Ground state of 4 logarithmic charges on the half-line x > −3 beside 2 fixed charges

4 classical unit charges move on the half-line x > −3, with the pair energy −ln|x − x′|. Each also has the energy U(x) = (1/2)x − (1/2) ln|x + 3| − 2 ln|x|, from a uniform field, a charge 1/2 fixed at −3 and a charge 2 fixed at 0. Find the lowest energy E₀, and how many charges lie on each side of 0.

Bounds, including the cost of any other n, are rounded outwards (lower ones down, upper ones up). Gaps come from the printed bounds.

With the order fixed, and the number n of charges left of 0, every term is convex, so the energy lies above its tangent plane and a stationary point is that sector's minimum. Following Stieltjes, let y = Π(x − x_i). The force on x_i from the other mobile charges is y″/(2y′), and must equal U′ = 1/2 − (1/2)/(x + 3) − 2/x. So (x² + 3x)y″ + (−x² + 2x + 12)y′ vanishes at all 4 zeros of y, and is a multiple of y. The leading power fixes the factor as −4x + λ, with λ still free.

Moving −4xy to the left leaves a tridiagonal eigenvalue problem for λ:
1 ↦ 4x
x ↦ 3x² + 2x + 12
x² ↦ 2x³ + 6x² + 30x
x³ ↦ x⁴ + 12x³ + 54x²
x⁴ ↦ 20x⁴ + 84x³
The leading minors of λ minus this matrix, by the three-term recursion, are
λ
λ² − 2λ − 48
λ³ − 8λ² − 126λ + 288
λ⁴ − 20λ³ − 138λ² + 2016λ + 1728
λ⁵ − 40λ⁴ + 178λ³ + 5448λ² − 28008λ − 58752

The last has 5 real roots. Each gives a y with a different n, as isolating its zeros in interval arithmetic shows, so every sector is covered. Σx and E use the unrounded zeros.
λ | Σx | zeros | n | E, at least
−10.597 | 30.597 | 2.025, 4.781, 8.828, 14.963 | 0 | −14.5454
−1.623 | 21.623 | −2.682, 3.34, 7.41, 13.554 | 1 | −18.1557
7.19 | 12.81 | −2.809, −1.986, 5.666, 11.939 | 2 | −18.210730
16.878 | 3.122 | −2.866, −2.309, −1.374, 9.672 | 3 | −14.8768
28.152 | −8.152 | −2.901, −2.49, −1.804, −0.957 | 4 | −7.8290
Each sector attains its E, so −18.210730 ≤ E₀ ≤ −18.210729, with n = 2. Any other n costs at least 0.055 more. For n = 2, y ≈ x⁴ − 12.81x³ − 11.20x² + 226.1x + 377.4.

Cluster bounds, for comparison. Averaging over all subsets of m charges, E is 12/(m(m − 1)) times the mean energy of a subset in the weaker field tU, with t = (m − 1)/3. The same equation gives a subset's minimum. The last column is the gap per pair, relative to the unit coupling.
m | t | best positions | minimum | factor | lower bound | gap
2 | 1/3 | −2.666, 9.437 | −3.75244 | 6 | −22.515 | 72%
3 | 2/3 | −2.678, 4.646, 12.123 | −9.89466 | 2 | −19.790 | 26%